Two-mode Dicke model of 5 + 4 qubits with a direct dipole coupling

Qubits with Pauli matrices X, Y, Z form groups of N = 5 and 4, and Σₛ sums over group s. They couple to two untruncated modes through q = a + a†, q′ = b + b† and yₛ = ΣₛXᵢ/√Nₛ. In units of a's quantum,
H = a†a + b†b + 0.25Σ₁Zᵢ + 0.75Σ₂Zᵢ + 0.6qy₁ + 0.6qy₂ + 0.4q′y₂ + 0.5y₂².
Enclose the ground energy E over all spin sectors, and ⟨q²⟩.

Bounds are rounded outwards (lower ones down, upper ones up), and product states' energies are rounded up. Gaps come from the printed numbers.

With |A|² = A†A, a†a = |a − a†|²/4 + q²/4 − 1/2, so the commuting coordinates x = (q, q′, y₁, y₂) have the potential xᵀKx/4, with K = [1, 0, 1.2, 1.2; 0, 1, 0, 0.8; 1.2, 0, 0, 0; 1.2, 0.8, 0, 2]. The qubits' splittings are Δ = 0.5, 1.5. If each group were an oscillator (Holstein–Primakoff), the squared frequencies would be the eigenvalues of diag(1, 1, 0.5, 1.5)(K + diag(0, 0, 0.5, 1.5)), so z⁴ − 7.5z³ + 9.4725z² + 0.275z − 2.5563 = 0 and z ≈ −0.453, 0.714, 1.34, 5.90. A negative root means that ⟨X⟩ = 0 is unstable at large N, so there is no estimate. A product state with ⟨X⟩ = 0.98, 0.806, and each mode in its best Gaussian state, gives E ≤ −6.1733. Ritz's method on 14880 permutation-symmetric states about ⟨X⟩ = 0 gives E ≤ −6.2395, a gain of C ≈ 0.0662.

From below, subtract |A|²/4 for one operator A on each mode and each qubit, as if the ground state were a Gaussian in x.
For a: A = (a − a†) + 0.92q − 0.046q′ + 1.433y₁ + 0.603y₂. Its commutator leaves (0.92 − 1)/2 = −0.04.
For b: A = (b − b†) − 0.046q + 0.97q′ + 0.176y₁ + 0.397y₂. Its commutator leaves (0.97 − 1)/2 = −0.015.
For a qubit of group 1: A = −icY + 1.573(X − y₁/√5) + (0.15q + 0.018q′ + 0.399y₁ − 0.084y₂)/√5. Its own X has the weight 1.573 + (0.399 − 1.573)/5 = 1.3382, so c = 0.5/1.3382 ≈ 0.37364 makes the commutator supply 0.25Z. In the sum over the group, Σ(X − y/√N)² = N − y² and its cross terms cancel, so the group costs 5(c² + 1.573²)/4 ≤ 3.2675.
For a qubit of group 2: A = −icY + 1.451(X − y₂/√4) + (0.357q + 0.235q′ − 0.476y₁ + 1.89y₂)/√4. Its own X has the weight 1.451 + (1.89 − 1.451)/4 = 1.56075, so c = 1.5/1.56075 ≈ 0.96108, and the cost is 4(c² + 1.451²)/4 ≤ 3.0291.
Let W's rows be the linear forms in x that end each A. What is left of K is
K + diag(0, 0, 1.573², 1.451²) − WᵀW = [0.001535, 0.000345, −0.000182, 0.001372; 0.000345, 0.001435, −0.000124, 0.00001; −0.000182, −0.000124, 0.004087, −0.000815; 0.001372, 0.00001, −0.000815, 0.005027].
That is positive semidefinite, with the nonzero pivots 0.0015, 0.0014, 0.0041, 0.0036, so E ≥ −0.04 − 0.015 − 3.2675 − 3.0291 = −6.3516.

With more digits, and with parts of W left out:
restriction | lower bound | gap/C | time
no x in the modes' A (adiabatic) | −7.196 | 14 | 10 ms
W diagonal | −7.855 | 24 | 9 ms
no q or q′ in the qubits' A | −6.453 | 3.2 | 9 ms
no y in the modes' A | −6.708 | 7.1 | 10 ms
no restriction | −6.3384 | 1.5 | 10 ms

Re-optimized squares give H + 0.05q² ≥ −5.4987 and H − 0.05q² ≥ −7.7242. Subtracting E ≤ −6.2395 and dividing shows 14.816 ≤ ⟨q²⟩ ≤ 29.694 in the ground state, where a's vacuum has 1.

With one thing changed, and C taken afresh in each row:
change | product state's ⟨X⟩ | its energy | oscillator estimate | E | gap/C
mode–qubit couplings × 0.25 | 0, 0 | −3.7500 | −3.8772 | [−3.8677, −3.8661] | 0.014
× 0.5 | 0, 0 | −3.7500 | −3.9795 | [−3.9620, −3.9576] | 0.021
× 0.75 | 0.899, 0.412 | −4.214 | unstable | [−4.465, −4.385] | 0.47
× 1.5 | 0.997, 0.976 | −14.3547 | unstable | [−14.4305, −14.3632] | 7.9
× 2 | 0.999, 0.994 | −26.5977 | unstable | [−26.6411, −26.6000] | 18
each N × 4 | 0.979, 0.756 | −25.276 | unstable | [−25.446, −25.357] | 1.1
each N × 20 | 0.978, 0.741 | −127.261 | unstable | [−127.433, −127.346] | 1.0